# A lower bound from sets of anticommuting Pauli strings: one C–N σ and one π bond of glycolonitrile

Glycolonitrile (C₂H₃NO, SMILES OCC#N, with its heavy atoms numbered from the left). Bond lengths in Å: C3–N 1.14. We keep 4 electrons in 4 atom-centred combinations of RHF/6-31G orbitals, and freeze the other 26. They are 1 = sp(C3→N), 2 = sp(N→C3), 3 = p(C3), 4 = p(N). Only the Coulomb integrals (pp|qq) and the larger exchange integrals (pq|pq) are kept, and the mean field of the others is included in h. Off-diagonal elements of h that are smaller than 20 millihartree are dropped.

H = Σ h_pq E_pq + ½ Σ (pq|rs) (E_pq E_rs − δ_qr E_ps), where E_pq = a†_p↑ a_q↑ + a†_p↓ a_q↓. It is defined by these rounded integrals, in units of 10 millihartree, with h_pq = h_qp and (pq|rs) = (qp|rs) = (rs|pq). Any others are zero.
h11 = −208, h22 = −249, h33 = −183, h44 = −208, h12 = −87, h34 = −21
(11|11) = 82, (11|22) = 63, (11|33) = 64, (11|44) = 47, (22|22) = 105, (22|33) = 46, (22|44) = 76, (33|33) = 64, (33|44) = 38, (44|44) = 75
(13|13) = 9, (24|24) = 10

Proved bounds are rounded outwards, and the gaps between them come from the printed numbers. Means, estimates and other approximate numbers below are rounded one at a time, so a list of them can miss its exact total in the last digit, and one that shows as zero may just be small. The bounds and gains that are used to compare choices come from unrounded coefficients, so a proof with rounded ones can differ from them. Choices that are combined are tuned again together, so their gains do not simply add.

The aim is to bound the lowest energy E with two up and two down electrons from below, mainly by using which terms of H anticommute.

## Pauli strings

Give each spin orbital a qubit, and write a string as its 4 up qubits, a dot and its 4 down qubits. The Jordan–Wigner mapping turns an occupation into (1 − Z)/2, and a hop a†_p a_q + a†_q a_p into (XZ…ZX + YZ…ZY)/2, running from p to q. With fixed numbers of up and down electrons, exchanging X and Y in a half that has an even number of each, as all of ours do, leaves a string's mean unchanged, and so does exchanging the two halves, in a ground state that is even or odd under reversing all spins. So we may add up the coefficients of such equivalent strings, and later use whichever of them is convenient. Then E is the mean, in that ground state, of
−442 − 2.5 ZIII·IIII + 16.5 IZII·IIII + 7.5 IIZI·IIII + 14.5 IIIZ·IIII + 31.5 ZZII·IIII + 27.5 ZIZI·IIII + 23.5 ZIIZ·IIII + 20.5 ZIII·ZIII + 31.5 ZIII·IZII + 32 ZIII·IIZI + 23.5 ZIII·IIIZ + 23 IZZI·IIII + 33 IZIZ·IIII + 26.25 IZII·IZII + 23 IZII·IIZI + 38 IZII·IIIZ + 19 IIZZ·IIII + 16 IIZI·IIZI + 19 IIZI·IIIZ + 18.75 IIIZ·IIIZ − 174 XXII·IIII − 42 IIXX·IIII + 9 XZXI·XZXI + 10 IXZX·IXZX

Each string P has P² = 1, so 1 ± P = (1 ± P)²/2 is a square. Bounding every string by itself gives E ≥ −442 − 682 = −1124.

## A trial state

H is small enough to diagonalize numerically, so we use the ground state and its energy to choose a short trial state, allowing up to nine configurations and 36 determinants in all. For an upper bound, mix these configurations, where |02↑↓⟩ means a†_2↑ a†_2↓ a†_3↑ a†_4↓ acting on the vacuum, and so on:
φ1 = |↑↓↑↓⟩ − |↑↓↓↑⟩ − |↓↑↑↓⟩ + |↓↑↓↑⟩
φ2 = |02↑↓⟩ − |02↓↑⟩
φ3 = |20↑↓⟩ − |20↓↑⟩
φ4 = |↑↓02⟩ − |↓↑02⟩
φ5 = |2002⟩
φ6 = |0202⟩
φ7 = |↑↓20⟩ − |↓↑20⟩
φ8 = |0220⟩
φ9 = |2020⟩
The determinant |↑↓↑↓⟩ has the energy −208 − 249 − 183 − 208 + 63 + 64 + 47 + 46 + 76 + 38 − 9 − 10 = −533. By the Slater–Condon rules, the lower triangle of ⟨φi|H + 533|φj⟩ is
φ1: 38
φ2: −348, 42
φ3: −348, 0, 118
φ4: −84, 0, 0, 68
φ5: 0, 0, −42, −174, 46
φ6: 0, −42, 0, −174, 0, 83
φ7: −84, 0, 0, 0, 0, 0, 96
φ8: 0, −42, 0, 0, 0, 0, −174, 22
φ9: 0, 0, −42, 0, 0, 0, −174, 0, 135
Take ψ = 49 φ1 + 50 φ2 + 41 φ3 + 38 φ4 + 37 φ5 + 33 φ6 + 32 φ7 + 38 φ8 + 23 φ9. Then ⟨ψ|H + 533|ψ⟩ = −4941884 and ⟨ψ|ψ⟩ = 27333, so E ≤ −533 − 4941884/27333 ≤ −713.80.

## Using the numbers of electrons

A term c P wastes |c| + c ⟨P⟩, which we work out, like the later slacks and sums of squares, from unrounded means. In ψ, the strings with only Z waste about 387.0, because they can't all take their best signs at once, and the others waste 23.2. But the numbers of electrons are fixed, so
M↑ = ZIII·IIII + IZII·IIII + IIZI·IIII + IIIZ·IIII
is zero. So we can add ½ (M B + B M) for any B, which is the product M B without the pairs of strings that anticommute. Each string in B adds its coefficient to all its products with a single Z, so it can reduce several of them at once. We can also subtract a product (1 ± P)(1 ± P′) of commuting strings, which is a square, and wastes little if one factor nearly vanishes in ψ. We let B have a constant, each single Z and each hop with a nonzero (pq|rr), and allow every product in which P and P′ are single Z, or are ZZ that share a Z. We expect good multiples to cancel the strings whose signs are wrong for ψ, and to leave large ones with the right sign, as the next step will need those. To find the multiples, we don't use ψ, but look ahead, and tune them for a high bound together with sets of anticommuting strings of any size, with a small penalty on the products. We keep those multiples throughout, though others may suit single strings or pairs better. With multiples that were tuned numerically, together with anticommuting sets, adding
M↑ (−7.5 − 14.5 ZIII·IIII − 17 IZII·IIII − 8 IIZI·IIII − 11 IIIZ·IIII − 20.25 IIII·ZIII − 26 IIII·IZII − 10.75 IIII·IIZI − 11.25 IIII·IIIZ)
and subtracting
3.5(1 + IIIZ·IIII)(1 + IIII·IIIZ) + 0.25(1 + ZIZI·IIII)(1 + ZIII·ZIII) + 0.75(1 + ZIZI·IIII)(1 + ZIII·IIZI) + 0.25(1 + IZIZ·IIII)(1 + IZII·IZII) + 0.5(1 + IZIZ·IIII)(1 + IZII·IIIZ)
leaves the constant −497.75 and these strings.

| string | coefficient | mean in ψ |
| --- | --- | --- |
| ZIII·IIII | −10 | 0.08 |
| IZII·IIII | 9 | −0.08 |
| ZIZI·IIII | 4 | −0.04 |
| ZIIZ·IIII | −2 | 0.04 |
| ZIII·IZII | −14.75 | 0.06 |
| ZIII·IIIZ | −8 | 0.04 |
| IZZI·IIII | −2 | 0.04 |
| IZIZ·IIII | 4.25 | −0.04 |
| IZII·IIZI | −13.75 | 0.04 |
| IIZI·IIZI | 4.5 | −0.31 |
| IIZI·IIIZ | −3 | 0.31 |
| IIIZ·IIIZ | 3.5 | −0.31 |
| XXII·IIII | −174 | 0.99 |
| IIXX·IIII | −42 | 0.94 |
| XZXI·XZXI | 9 | 0.00 |
| IXZX·IXZX | 10 | 0.00 |

The products waste about 3.2. Now the strings with only Z waste about 71.3 and the others 23.2, and bounding each by itself gives E ≥ −497.75 − 313.75 = −811.5.

## Pairs of anticommuting strings

Two strings anticommute when the number of places at which they have different letters, neither of them I, is odd. If all the strings in A = Σ c P anticommute with each other, their cross terms cancel and A² = Σ c². So for any r ≥ √(Σ c²), r + A ≥ (r + A)²/2r ≥ 0, and the whole set costs r in place of Σ |c|. We take r to be that root, rounded up. A small term x that joins a large term z then adds only about x²/2z. So we expect a string whose mean is small to do best with a partner that is large and already has the right sign. A large string can be divided among several sets, and it is best divided in proportion to the sizes of its partners.

Searching numerically through the 36 inequivalent pairs for the best bound, and then dropping any that add little, gives these.

| set | r | slack in ψ |
| --- | --- | --- |
| −10 ZIII·IIII − 23.9 XXII·IIII | 25.91 | 1.42 |
| 9 IZII·IIII − 21.5 XXII·IIII | 23.31 | 1.28 |
| −2 ZIIZ·IIII − 4.8 XXII·IIII | 5.2 | 0.36 |
| −14.75 ZIII·IZII − 35.3 XXII·IIII | 38.26 | 2.37 |
| −8 ZIII·IIIZ − 19.1 XXII·IIII | 20.71 | 1.45 |
| −2 IZZI·IIII − 4.8 XXII·IIII | 5.2 | 0.36 |
| 4.25 IZIZ·IIII − 10.2 XXII·IIII | 11.05 | 0.77 |
| −13.75 IZII·IIZI − 32.9 XXII·IIII | 35.66 | 2.49 |
| 4 ZIZI·IIII − 6.7 IIXX·IIII | 7.81 | 1.33 |
| 4.5 IIZI·IIZI − 7.6 IIXX·IIII | 8.84 | 0.27 |
| −3 IIZI·IIIZ − 5 IIXX·IIII | 5.84 | 0.19 |
| 3.5 IIIZ·IIIZ − 5.9 IIXX·IIII | 6.87 | 0.21 |
| −21.5 XXII·IIII + 9 XZXI·XZXI | 23.31 | 2.02 |
| −16.8 IIXX·IIII + 10 IXZX·IXZX | 19.56 | 3.74 |

Hence E ≥ −497.75 − 25.91 − 23.31 − 5.2 − 38.26 − 20.71 − 5.2 − 11.05 − 35.66 − 7.81 − 8.84 − 5.84 − 6.87 − 23.31 − 19.56 = −735.28.

## Larger sets

The same square shows that the means of anticommuting strings obey the uncertainty relation Σ ⟨P⟩² ≤ 1. The bound above, with its best shares, would be reached if each string had the mean −c/r of its set, or ±1 outside any set. A larger set can help only if those means break the relation. Repeat the numerical search, with sets of any size. Its result includes eight larger sets. The table has the three with the largest r, and for comparison four random sets, cut to their three largest strings. The last column is what each would add alone to the pairs' bound (computed, not proved).

| source | strings | means that reach the bound | their sum of squares | the same sum in ψ | gain |
| --- | --- | --- | --- | --- | --- |
| the search | ZIII·IZII, XXII·IIII, IYZY·IXZX | 0.39, 0.92, −0.51 | 1.26 | 0.98 | 3.1 |
| the search | IZII·IIZI, XXII·IIII, IYZY·IXZX | 0.39, 0.92, −0.51 | 1.26 | 0.98 | 3.0 |
| the search | ZIII·IIII, XXII·IIII, XZXI·XZXI | 0.39, 0.92, −0.39 | 1.15 | 0.99 | 2.1 |
| random | ZIIZ·IIII, XXII·IIII, XZXI·XZXI | 0.39, 0.92, −0.39 | 1.15 | 0.98 | 0.7 |
| random | ZIIZ·IIII, XXII·IIII, IYZY·IXZX | 0.39, 0.92, −0.51 | 1.26 | 0.98 | 1.1 |
| random | ZIII·IIIZ, XXII·IIII, XZXI·XZXI | 0.39, 0.92, −0.39 | 1.15 | 0.98 | 1.9 |
| random | ZIII·IIIZ, IIII·IIXX, XZXI·YZYI | 0.39, 0.86, −0.39 | 1.04 | 0.89 | 0.0 |

In full, that search gives these sets.

| set | r | slack in ψ |
| --- | --- | --- |
| 4 ZIZI·IIII − 9.9 XXII·IIII | 10.68 | 0.70 |
| 4.25 IZIZ·IIII − 10.6 XXII·IIII | 11.43 | 0.75 |
| 4.5 IIZI·IIZI − 14.3 IIXX·IIII | 15 | 0.12 |
| 3.5 IIIZ·IIIZ − 11.2 IIXX·IIII | 11.74 | 0.09 |
| −10 ZIII·IIII − 33.4 XXII·IIII + 9 XZXI·XZXI | 36.01 | 2.11 |
| −2 ZIIZ·IIII − 6.6 IIXX·IIII + 0.5 IXZX·IXZX | 6.92 | 0.62 |
| −3 IIZI·IIIZ − 9.9 IIXX·IIII + 0.7 IXZX·IXZX | 10.37 | 0.10 |
| 9 IZII·IIII − 22.7 XXII·IIII + 1.7 IYZY·IXZX | 24.48 | 1.26 |
| −14.75 ZIII·IZII − 37.3 XXII·IIII + 2.6 IYZY·IXZX | 40.2 | 2.33 |
| −8 ZIII·IIIZ − 20.2 XXII·IIII + 1.5 IYZY·IXZX | 21.78 | 1.43 |
| −2 IZZI·IIII − 5.1 XXII·IIII + 0.4 IYZY·IXZX | 5.5 | 0.36 |
| −13.75 IZII·IIZI − 34.8 XXII·IIII + 2.6 IYZY·IXZX | 37.51 | 2.46 |

Hence E ≥ −497.75 − 10.68 − 11.43 − 15 − 11.74 − 36.01 − 6.92 − 10.37 − 24.48 − 40.2 − 21.78 − 5.5 − 37.51 = −729.37.

## Result

So −729.37 ≤ E ≤ −713.80 is proved for this Hamiltonian. The window is 15.57 wide (about 156 millihartree). Diagonalizing in floating point gives E ≈ −714.43, which isn't part of the proof.

# The same method for one C–N σ and one π bond of glycolonitrile with its C3–N bond stretched to 1.35 Å

Glycolonitrile (C₂H₃NO, SMILES OCC#N, with its heavy atoms numbered from the left), with its C3–N bond stretched from 1.14 to 1.35 Å. We keep 4 electrons in 4 atom-centred combinations of RHF/6-31G orbitals, and freeze the other 26. They are 1 = sp(C3→N), 2 = sp(N→C3), 3 = p(C3), 4 = p(N). Only the Coulomb integrals (pp|qq) and the larger exchange integrals (pq|pq) are kept, and the mean field of the others is included in h. Off-diagonal elements of h that are smaller than 20 millihartree are dropped.

H = Σ h_pq E_pq + ½ Σ (pq|rs) (E_pq E_rs − δ_qr E_ps), where E_pq = a†_p↑ a_q↑ + a†_p↓ a_q↓. It is defined by these rounded integrals, in units of 10 millihartree, with h_pq = h_qp and (pq|rs) = (qp|rs) = (rs|pq). Any others are zero.
h11 = −211, h22 = −231, h33 = −174, h44 = −195, h12 = −59, h34 = −15
(11|11) = 82, (11|22) = 56, (11|33) = 62, (11|44) = 42, (22|22) = 97, (22|33) = 40, (22|44) = 72, (33|33) = 62, (33|44) = 34, (44|44) = 71
(13|13) = 8, (24|24) = 7

The aim is to bound the lowest energy E with two up and two down electrons from below, mainly by using which terms of H anticommute.

## Pauli strings

Give each spin orbital a qubit, and write a string as its 4 up qubits, a dot and its 4 down qubits. With fixed numbers of up and down electrons, exchanging X and Y in a half that has an even number of each, as all of ours do, leaves a string's mean unchanged, and so does exchanging the two halves, in a ground state that is even or odd under reversing all spins. So we may add up the coefficients of such equivalent strings, and later use whichever of them is convenient. Then E is the mean, in that ground state, of
−434.5 + 14 ZIII·IIII + 18 IZII·IIII + 11 IIZI·IIII + 15 IIIZ·IIII + 28 ZZII·IIII + 27 ZIZI·IIII + 21 ZIIZ·IIII + 20.5 ZIII·ZIII + 28 ZIII·IZII + 31 ZIII·IIZI + 21 ZIII·IIIZ + 20 IZZI·IIII + 32.5 IZIZ·IIII + 24.25 IZII·IZII + 20 IZII·IIZI + 36 IZII·IIIZ + 17 IIZZ·IIII + 15.5 IIZI·IIZI + 17 IIZI·IIIZ + 17.75 IIIZ·IIIZ − 118 XXII·IIII − 30 IIXX·IIII + 8 XZXI·XZXI + 7 IXZX·IXZX

Bounding every string by itself gives E ≥ −434.5 − 597.5 = −1032.

## A trial state

H is small enough to diagonalize numerically, so we use the ground state and its energy to choose a short trial state, allowing up to nine configurations and 36 determinants in all. For an upper bound, mix these configurations, where |02↑↓⟩ means a†_2↑ a†_2↓ a†_3↑ a†_4↓ acting on the vacuum, and so on:
φ1 = |↑↓↑↓⟩ − |↑↓↓↑⟩ − |↓↑↑↓⟩ + |↓↑↓↑⟩
φ2 = |02↑↓⟩ − |02↓↑⟩
φ3 = |20↑↓⟩ − |20↓↑⟩
φ4 = |↑↓02⟩ − |↓↑02⟩
φ5 = |2002⟩
φ6 = |0202⟩
φ7 = |↑↓20⟩ − |↓↑20⟩
φ8 = |0220⟩
φ9 = |2020⟩
The determinant |↑↓↑↓⟩ has the energy −211 − 231 − 174 − 195 + 56 + 62 + 42 + 40 + 72 + 34 − 8 − 7 = −520. By the Slater–Condon rules, the lower triangle of ⟨φi|H + 520|φj⟩ is
φ1: 30
φ2: −236, 74
φ3: −236, 0, 90
φ4: −60, 0, 0, 72
φ5: 0, 0, −30, −118, 29
φ6: 0, −30, 0, −118, 0, 110
φ7: −60, 0, 0, 0, 0, 0, 88
φ8: 0, −30, 0, 0, 0, 0, −118, 29
φ9: 0, 0, −30, 0, 0, 0, −118, 0, 126
Take ψ = 50 φ1 + 45 φ2 + 42 φ3 + 34 φ4 + 37 φ5 + 24 φ6 + 29 φ7 + 34 φ8 + 20 φ9. Then ⟨ψ|H + 520|ψ⟩ = −2862645 and ⟨ψ|ψ⟩ = 25073, so E ≤ −520 − 2862645/25073 ≤ −634.17.

## Using the numbers of electrons

A term c P wastes |c| + c ⟨P⟩, which we work out, like the later slacks and sums of squares, from unrounded means. In ψ, the strings with only Z waste about 378.0, because they can't all take their best signs at once, and the others waste 19.8. But the numbers of electrons are fixed, so
M↑ = ZIII·IIII + IZII·IIII + IIZI·IIII + IIIZ·IIII
is zero. So we can add ½ (M B + B M) for any B, which is the product M B without the pairs of strings that anticommute. With multiples that were tuned numerically, together with anticommuting sets, adding
M↑ (−14 − 10.5 ZIII·IIII − 17.5 IZII·IIII − 4.25 IIZI·IIII − 12.75 IIIZ·IIII − 20 IIII·ZIII − 23.5 IIII·IZII − 6.75 IIII·IIZI − 10.25 IIII·IIIZ)
and subtracting
4.25(1 + ZIZI·IIII)(1 + ZIII·IIZI) + 2(1 − ZIIZ·IIII)(1 − ZIII·IIIZ) + 2(1 − IZZI·IIII)(1 − IZII·IIZI) + 2.25(1 + IZIZ·IIII)(1 + IZII·IIIZ)
leaves the constant −490 and these strings.

| string | coefficient | mean in ψ |
| --- | --- | --- |
| IZII·IIII | 4 | −0.02 |
| IIZI·IIII | −3 | 0.04 |
| IIIZ·IIII | 1 | −0.04 |
| ZIZI·IIII | 8 | −0.06 |
| ZIIZ·IIII | −0.25 | 0.06 |
| ZIII·ZIII | 0.5 | −0.12 |
| ZIII·IZII | −15.5 | 0.12 |
| ZIII·IIIZ | −7.25 | 0.06 |
| IZZI·IIII | 0.25 | 0.06 |
| IZII·IZII | 0.75 | −0.12 |
| IZII·IIZI | −8.25 | 0.06 |
| IIZI·IIZI | 2.5 | −0.40 |
| IIIZ·IIIZ | 3.25 | −0.40 |
| XXII·IIII | −118 | 0.98 |
| IIXX·IIII | −30 | 0.90 |
| XZXI·XZXI | 8 | 0.00 |
| IXZX·IXZX | 7 | 0.00 |

The products waste about 5.0. Now the strings with only Z waste about 48.5 and the others 19.8, and bounding each by itself gives E ≥ −490 − 217.5 = −707.5.

## Pairs of anticommuting strings

Searching numerically through the 35 inequivalent pairs for the best bound, and then dropping any that add little, gives these.

| set | r | slack in ψ |
| --- | --- | --- |
| 4 IZII·IIII − 9.1 XXII·IIII | 9.95 | 0.92 |
| 8 ZIZI·IIII − 18.2 XXII·IIII | 19.89 | 1.48 |
| −15.5 ZIII·IZII − 35.5 XXII·IIII | 38.74 | 1.99 |
| −7.25 ZIII·IIIZ − 16.5 XXII·IIII | 18.03 | 1.34 |
| 0.75 IZII·IZII − 1.7 XXII·IIII | 1.86 | 0.10 |
| −8.25 IZII·IIZI − 18.8 XXII·IIII | 20.54 | 1.52 |
| −3 IIZI·IIII − 5.4 IIXX·IIII | 6.18 | 1.19 |
| IIIZ·IIII − 1.8 IIXX·IIII | 2.06 | 0.40 |
| 2.5 IIZI·IIZI − 4.5 IIXX·IIII | 5.15 | 0.09 |
| 3.25 IIIZ·IIIZ − 5.8 IIXX·IIII | 6.65 | 0.11 |
| −18.2 XXII·IIII + 8 XZXI·XZXI | 19.89 | 1.98 |
| −12.5 IIXX·IIII + 7 IXZX·IXZX | 14.33 | 3.06 |

That leaves, outside any set,
−0.25 ZIIZ·IIII + 0.5 ZIII·ZIII + 0.25 IZZI·IIII
whose sizes add up to 1, with a slack of about 0.94 in ψ.
Hence E ≥ −490 − 9.95 − 19.89 − 38.74 − 18.03 − 1.86 − 20.54 − 6.18 − 2.06 − 5.15 − 6.65 − 19.89 − 14.33 − 1 = −654.27.

## Larger sets

Repeat the numerical search, with sets of any size. Its result includes six larger sets. The table has the three with the largest r, and for comparison four random sets, cut to their three largest strings. The last column is what each would add alone to the pairs' bound (computed, not proved).

| source | strings | means that reach the bound | their sum of squares | the same sum in ψ | gain |
| --- | --- | --- | --- | --- | --- |
| the search | ZIII·IZII, XXII·IIII, IYZY·IXZX | 0.40, 0.92, −0.49 | 1.24 | 0.98 | 2.2 |
| the search | IZII·IIZI, XXII·IIII, XZXI·XZXI | 0.40, 0.92, −0.40 | 1.16 | 0.97 | 1.8 |
| the search | ZIII·IIIZ, XXII·IIII, XZXI·XZXI | 0.40, 0.92, −0.40 | 1.16 | 0.97 | 1.7 |
| random | IIZI·IIII, IIXX·IIII, YZYI·XZXI | 0.49, 0.87, −0.40 | 1.16 | 0.81 | 0.6 |
| random | IIIZ·IIII, IIXX·IIII, IXZX·IXZX | −0.49, 0.87, −0.49 | 1.24 | 0.81 | 0.4 |
| random | ZIII·IIIZ, XXII·IIII, IYZY·IXZX | 0.40, 0.92, −0.49 | 1.24 | 0.97 | 1.7 |
| random | IZZI·IIII, IIXX·IIII, IXZX·IXZX | −1.00, 0.87, −0.49 | 2.00 | 0.82 | 0.2 |

In full, that search gives these sets.

| set | r | slack in ψ |
| --- | --- | --- |
| 8 ZIZI·IIII − 20.5 XXII·IIII | 22.01 | 1.34 |
| 0.75 IZII·IZII − 1.9 XXII·IIII | 2.05 | 0.09 |
| 2.5 IIZI·IIZI − 7.4 IIXX·IIII | 7.82 | 0.14 |
| 3.25 IIIZ·IIIZ − 9.6 IIXX·IIII | 10.14 | 0.18 |
| −7.25 ZIII·IIIZ − 20.1 XXII·IIII + 3.1 XZXI·XZXI | 21.6 | 1.37 |
| −8.25 IZII·IIZI − 22.9 XXII·IIII + 3.4 XZXI·XZXI | 24.58 | 1.53 |
| −3 IIZI·IIII − 9.8 IIXX·IIII + 1.5 YZYI·XZXI | 10.36 | 1.40 |
| IIIZ·IIII − 3.2 IIXX·IIII + 0.4 IXZX·IXZX | 3.38 | 0.45 |
| 4 IZII·IIII − 10.8 XXII·IIII + 1.4 IYZY·IXZX | 11.61 | 0.90 |
| −15.5 ZIII·IZII − 41.8 XXII·IIII + 5.2 IYZY·IXZX | 44.89 | 1.94 |

That leaves, outside any set,
−0.25 ZIIZ·IIII + 0.5 ZIII·ZIII + 0.25 IZZI·IIII
whose sizes add up to 1, with a slack of about 0.94 in ψ.
Hence E ≥ −490 − 22.01 − 2.05 − 7.82 − 10.14 − 21.6 − 24.58 − 10.36 − 3.38 − 11.61 − 44.89 − 1 = −649.44.

## Result

So −649.44 ≤ E ≤ −634.17 is proved for this Hamiltonian. The window is 15.27 wide (about 153 millihartree). Diagonalizing in floating point gives E ≈ −634.81, which isn't part of the proof.

# The same method for 4 electrons in 4 orbitals of glycolonitrile with its C3–N bond stretched to 2.40 Å

Glycolonitrile (C₂H₃NO, SMILES OCC#N, with its heavy atoms numbered from the left), with its C3–N bond stretched from 1.14 to 2.40 Å. We keep 4 electrons in 4 atom-centred combinations of RHF/6-31G orbitals, and freeze the other 26. They are 1 = sp(C3), 2 = p(C3), 3 = p(N), 4 = p′(N). Only the Coulomb integrals (pp|qq) and the larger exchange integrals (pq|pq) are kept, and the mean field of the others is included in h. Off-diagonal elements of h that are smaller than 20 millihartree are dropped.

H = Σ h_pq E_pq + ½ Σ (pq|rs) (E_pq E_rs − δ_qr E_ps), where E_pq = a†_p↑ a_q↑ + a†_p↓ a_q↓. It is defined by these rounded integrals, in units of 10 millihartree, with h_pq = h_qp and (pq|rs) = (qp|rs) = (rs|pq). Any others are zero.
h11 = −196, h22 = −161, h33 = −124, h44 = −130, h14 = 9, h23 = −4
(11|11) = 66, (11|22) = 55, (11|33) = 25, (11|44) = 27, (22|22) = 57, (22|33) = 22, (22|44) = 23, (33|33) = 65, (33|44) = 62, (44|44) = 74
(12|12) = 9, (34|34) = 3

The aim is to bound the lowest energy E with two up and two down electrons from below, mainly by using which terms of H anticommute.

## Pauli strings

Give each spin orbital a qubit, and write a string as its 4 up qubits, a dot and its 4 down qubits. With fixed numbers of up and down electrons, exchanging X and Y in a half that has an even number of each, as all of ours do, leaves a string's mean unchanged, and so does exchanging the two halves, in a ground state that is even or odd under reversing all spins. So we may add up the coefficients of such equivalent strings, and later use whichever of them is convenient. Then E is the mean, in that ground state, of
−337.5 + 60.5 ZIII·IIII + 37 IZII·IIII − 16 IIZI·IIII − 17.5 IIIZ·IIII + 23 ZZII·IIII + 12.5 ZIZI·IIII + 13.5 ZIIZ·IIII + 16.5 ZIII·ZIII + 27.5 ZIII·IZII + 12.5 ZIII·IIZI + 13.5 ZIII·IIIZ + 11 IZZI·IIII + 11.5 IZIZ·IIII + 14.25 IZII·IZII + 11 IZII·IIZI + 11.5 IZII·IIIZ + 29.5 IIZZ·IIII + 16.25 IIZI·IIZI + 31 IIZI·IIIZ + 18.5 IIIZ·IIIZ + 18 XZZX·IIII − 8 IXXI·IIII + 9 XXII·XXII + 3 IIXX·IIXX

Bounding every string by itself gives E ≥ −337.5 − 442.5 = −780.

## A trial state

H is small enough to diagonalize numerically, so we use the ground state and its energy to choose a short trial state, allowing up to nine configurations and 36 determinants in all. For an upper bound, mix these configurations, where |2↑↓0⟩ means a†_1↑ a†_1↓ a†_2↑ a†_3↓ acting on the vacuum, and so on:
φ1 = |2↑↓0⟩ − |2↓↑0⟩
φ2 = |↑↑↓↓⟩ − |↑↓↑↓⟩ − |↓↑↓↑⟩ + |↓↓↑↑⟩
φ3 = |2020⟩
φ4 = |2200⟩
φ5 = |↑20↓⟩ − |↓20↑⟩
φ6 = |↑02↓⟩ − |↓02↑⟩
φ7 = |0↑↓2⟩ − |0↓↑2⟩
φ8 = |0202⟩
φ9 = |0220⟩
The determinant |2↑↓0⟩ has the energy −2·196 − 161 − 124 + 66 + 2·55 + 2·25 + 22 − 9 = −438. By the Slater–Condon rules, the lower triangle of ⟨φi|H + 438|φj⟩ is
φ1: 0
φ2: 36, 140
φ3: −8, 0, 29
φ4: −8, 0, 0, 49
φ5: 0, −16, 0, 18, 42
φ6: 0, −16, 18, 0, 0, 254
φ7: 0, 36, 0, 0, 0, 0, 312
φ8: 0, 0, 0, 0, 18, 0, −8, 79
φ9: 0, 0, 9, 0, 0, 0, 0, 3, 78
Take ψ = 50 φ1 − 12 φ2 + 13 φ3 + 10 φ4 − 7 φ5 − 2 φ6 + φ7 + 2 φ8 − φ9. Then ⟨ψ|H + 438|ψ⟩ = −36417 and ⟨ψ|ψ⟩ = 5958, so E ≤ −438 − 36417/5958 ≤ −444.11.

## Using the numbers of electrons

A term c P wastes |c| + c ⟨P⟩, which we work out, like the later slacks and sums of squares, from unrounded means. In ψ, the strings with only Z waste about 309.7, because they can't all take their best signs at once, and the others waste 26.2. But the numbers of electrons are fixed, so
M↑ = ZIII·IIII + IZII·IIII + IIZI·IIII + IIIZ·IIII
is zero. So we can add ½ (M B + B M) for any B, which is the product M B without the pairs of strings that anticommute. With multiples that were tuned numerically, together with anticommuting sets, adding
M↑ (−2.5 ZIII·IIII − 0.75 IZII·IIII − 10 IIZI·IIII − 10.75 IIIZ·IIII − 2 IIII·ZIII − 0.25 IIII·IZII − 10.75 IIII·IIZI − 11.5 IIII·IIIZ)
and subtracting
10(1 + ZIII·IIII)(1 + IZII·IIII) + 14.25(1 + ZIII·IIII)(1 + IIII·ZIII) + 15.5(1 + ZIII·IIII)(1 + IIII·IZII) + 0.25(1 + ZIII·IIII)(1 − IIII·IIZI) + 4.75(1 + IZII·IIII)(1 + IIII·IZII) + 0.25(1 + IZII·IIII)(1 − IIII·IIIZ) + 3.75(1 − IIZI·IIII)(1 − IIIZ·IIII) + 3.25(1 − IIZI·IIII)(1 − IIII·IIZI) + 3.75(1 − IIZI·IIII)(1 − IIII·IIIZ) + 4.25(1 − IIIZ·IIII)(1 − IIII·IIIZ) + 0.25(1 + ZZII·IIII)(1 + ZIII·ZIII) + 9.25(1 + ZZII·IIII)(1 + ZIII·IZII) + 2.25(1 + IIZZ·IIII)(1 + IIZI·IIZI) + 2.75(1 + IIZZ·IIII)(1 + IIZI·IIIZ)
leaves the constant −436 and these strings.

| string | coefficient | mean in ψ |
| --- | --- | --- |
| ZIII·IIII | 6.25 | −0.88 |
| IZII·IIII | 1.75 | 0.00 |
| IIZI·IIII | −1.75 | 0.00 |
| IIIZ·IIII | −1.25 | 0.88 |
| ZZII·IIII | 0.25 | −0.01 |
| ZIIZ·IIII | 0.25 | −1.00 |
| ZIII·IZII | 0.25 | −0.01 |
| IZZI·IIII | 0.25 | −1.00 |
| XZZX·IIII | 18 | −0.45 |
| IXXI·IIII | −8 | 0.46 |
| XXII·XXII | 9 | 0.00 |
| IIXX·IIXX | 3 | 0.00 |

The products waste about 10.8. Now the strings with only Z waste about 4.9 and the others 26.2, and bounding each by itself gives E ≥ −436 − 50 = −486.

## Pairs of anticommuting strings

Searching numerically through the 20 inequivalent pairs for the best bound, and then dropping any that add little, gives these.

| set | r | slack in ψ |
| --- | --- | --- |
| 6.25 ZIII·IIII + 6.8 XZZX·IIII | 9.24 | 0.68 |
| −1.25 IIIZ·IIII + 1.4 XZZX·IIII | 1.88 | 0.15 |
| 1.75 IZII·IIII − 2.2 IXXI·IIII | 2.82 | 1.80 |
| −1.75 IIZI·IIII − 2.2 IXXI·IIII | 2.82 | 1.80 |
| 9.8 XZZX·IIII + 9 XXII·XXII | 13.31 | 8.88 |
| −3.6 IXXI·IIII + 3 IIYY·IIXX | 4.69 | 3.03 |

That leaves, outside any set,
0.25 ZZII·IIII + 0.25 ZIIZ·IIII + 0.25 ZIII·IZII + 0.25 IZZI·IIII
whose sizes add up to 1, with a slack of about 0.49 in ψ.
Hence E ≥ −436 − 9.24 − 1.88 − 2.82 − 2.82 − 13.31 − 4.69 − 1 = −471.76.

## Larger sets

Repeat the numerical search, with sets of any size. Its result includes four larger sets. The table has the three with the largest r, and for comparison one random set, cut to its three largest strings. The last column is what each would add alone to the pairs' bound (computed, not proved).

| source | strings | means that reach the bound | their sum of squares | the same sum in ψ | gain |
| --- | --- | --- | --- | --- | --- |
| the search | ZIII·IIII, XZZX·IIII, XXII·XXII | −0.68, −0.74, −0.68 | 1.46 | 0.98 | 2.7 |
| the search | IZII·IIII, IXXI·IIII, YYII·XXII | −0.63, 0.78, −0.68 | 1.46 | 0.21 | 0.8 |
| the search | IIZI·IIII, IXXI·IIII, IIYY·IIXX | 0.63, 0.78, −0.63 | 1.40 | 0.21 | 0.8 |
| random | IIIZ·IIII, XZZX·IIII, IIXX·IIXX | 0.68, −0.74, −0.63 | 1.40 | 0.98 | 0.4 |

In full, that search gives these sets.

| set | r | slack in ψ |
| --- | --- | --- |
| 6.25 ZIII·IIII + 15.1 XZZX·IIII + 7.1 XXII·XXII | 17.82 | 5.51 |
| 1.75 IZII·IIII − 4.1 IXXI·IIII + 1.9 YYII·XXII | 4.85 | 2.95 |
| −1.25 IIIZ·IIII + 2.9 XZZX·IIII + 1.3 IIXX·IIXX | 3.42 | 1.02 |
| −1.75 IIZI·IIII − 3.9 IXXI·IIII + 1.7 IIYY·IIXX | 4.61 | 2.81 |

That leaves, outside any set,
0.25 ZZII·IIII + 0.25 ZIIZ·IIII + 0.25 ZIII·IZII + 0.25 IZZI·IIII
whose sizes add up to 1, with a slack of about 0.49 in ψ.
Hence E ≥ −436 − 17.82 − 4.85 − 3.42 − 4.61 − 1 = −467.7.

## Result

So −467.70 ≤ E ≤ −444.11 is proved for this Hamiltonian. The window is 23.59 wide (about 236 millihartree). Diagonalizing in floating point gives E ≈ −444.36, which isn't part of the proof.